The first gap of the optical superlattice 4 cos 2x − 8 cos 6x

An atom on the infinite line has H = −d²/dx² + V with V = 4 cos 2x − 8 cos 6x, of period π, in recoil units. Bound the gap between bands 1 and 2.

Bounds are rounded outwards (lower ones down, upper ones up). Percentages, and bounds on the gap for this V, come from the printed numbers.

V is even, so by Floquet theory gap n lies between the levels aₙ and bₙ that grow out of cos nx and sin nx. Here they are a₁ and b₁, of antiperiod π. Subdividing the period proves V ≥ v = −10.1, against −12 from the amplitudes alone.

a₁ is the lowest level among cos x, cos 3x, cos 5x, …, where
V cos x = 2 cos x + 2 cos 3x − 4 cos 5x − 4 cos 7x
V cos 3x = 2 cos x − 4 cos 3x + 2 cos 5x − 4 cos 9x
V cos 5x = −4 cos x + 2 cos 3x + 2 cos 7x − 4 cos 11x
V cos 7x = −4 cos x + 2 cos 5x + 2 cos 9x − 4 cos 13x
Twice the mean of f(H − E)g, for f and g up to cos 7x, is the matrix

  [3 − E, 2, −4, −4]
  [2, 5 − E, 2, 0]
  [−4, 2, 25 − E, 2]
  [−4, 0, 2, 49 − E]

At E = 0.747 its pivots in Gaussian elimination (exact in sign) are 2.25, 2.48, 4.72 and −0.0936. As one is negative, min–max gives a₁ < 0.747. On the omitted waves H − E ≥ q² + v − E, where q ≥ 9 is the wave number. So the Schur complement is at least the matrix minus Σ uuᵀ/(q² + v − E), with u each wave's column of couplings. For the lower bound take E = 0.679:

omitted | u | denominator
cos 9x | (0, −4, 0, 2) | 81 − 10.1 − 0.679 = 70.221
cos 11x | (0, 0, −4, 0) | 121 − 10.1 − 0.679 = 110.221
cos 13x | (0, 0, 0, −4) | 169 − 10.1 − 0.679 = 158.221

The entries that change are
(2, 2): 4.321 − 16/70.221 ≈ 4.093148
(2, 4): 0 + 8/70.221 ≈ 0.113926
(3, 3): 24.321 − 16/110.221 ≈ 24.175837
(4, 4): 48.321 − 4/70.221 − 16/158.221 ≈ 48.162913

The pivots become 2.32, 2.37, 4.76 and 0.0116. As none is negative, a₁ ≥ 0.679.

b₁ is the lowest level among sin x, sin 3x, sin 5x, …, where
V sin x = −2 sin x + 2 sin 3x + 4 sin 5x − 4 sin 7x
V sin 3x = 2 sin x + 4 sin 3x + 2 sin 5x − 4 sin 9x
V sin 5x = 4 sin x + 2 sin 3x + 2 sin 7x − 4 sin 11x
V sin 7x = −4 sin x + 2 sin 5x + 2 sin 9x − 4 sin 13x
Up to sin 7x the matrix is

  [−1 − E, 2, 4, −4]
  [2, 13 − E, 2, 0]
  [4, 2, 25 − E, 2]
  [−4, 0, 2, 49 − E]

At E = −2.142 its pivots are 1.14, 11.6, 11.0 and −0.0449. As one is negative, b₁ < −2.142. For the lower bound take E = −2.151:

omitted | u | denominator
sin 9x | (0, −4, 0, 2) | 81 − 10.1 + 2.151 = 73.051
sin 11x | (0, 0, −4, 0) | 121 − 10.1 + 2.151 = 113.051
sin 13x | (0, 0, 0, −4) | 169 − 10.1 + 2.151 = 161.051

The entries that change are
(2, 2): 15.151 − 16/73.051 ≈ 14.93197
(2, 4): 0 + 8/73.051 ≈ 0.10951
(3, 3): 27.151 − 16/113.051 ≈ 27.00947
(4, 4): 51.151 − 4/73.051 − 16/161.051 ≈ 50.99690

The pivots become 1.15, 11.5, 11.0 and 0.00312. As none is negative, b₁ ≥ −2.151.

So 2.821 ≤ a₁ − b₁ ≤ 2.898. With other numbers of waves in each sector:

waves | b₁ | a₁ | uncertainty/gap | time
1 | [−3.8, −0.9] | [−2.2, 3.1] | 289% | 2 ms
2 | [−2.5, −1.2] | [0.0, 1.8] | 109% | 2 ms
3 | [−2.24, −1.79] | [0.63, 0.94] | 27% | 2 ms
4 | [−2.1510, −2.1423] | [0.679, 0.747] | 2.7% | 2 ms
5 | [−2.1503, −2.1467] | [0.6863, 0.6921] | 0.33% | 2 ms
6 | [−2.15002, −2.14929] | [0.68685, 0.68729] | 0.041% | 2 ms
7 | [−2.1499790, −2.1499725] | [0.686878, 0.686938] | 0.0023% | 2 ms
8 | [−2.1499787, −2.1499773] | [0.6868812, 0.6868838] | 0.00014% | 2 ms

The gap therefore lies in [2.8368585, 2.8368625].

A band's Wannier function is centred on x = 0 if its two edges have the same parity, and on π/2 otherwise (Kohn, Zak). Certified with up to 24 waves, and rounded outwards:

band | bottom | top | centre
1 | a₀ ≥ −2.28 | b₁ ≤ −2.14 | π/2
2 | a₁ ≥ 0.68 | b₂ ≤ 1.26 | π/2
3 | a₂ ≥ 4.81 | a₃ ≤ 5.99 | 0

Changing one amplitude:

amplitude of cos 6x | a₁ − b₁
8 | [4.43, 4.44]
0 | [3.76, 3.77]
−4 | [3.32, 3.33]
−8 | [2.83, 2.84]
−16 | [1.89, 1.90]
−24 | [1.20, 1.21]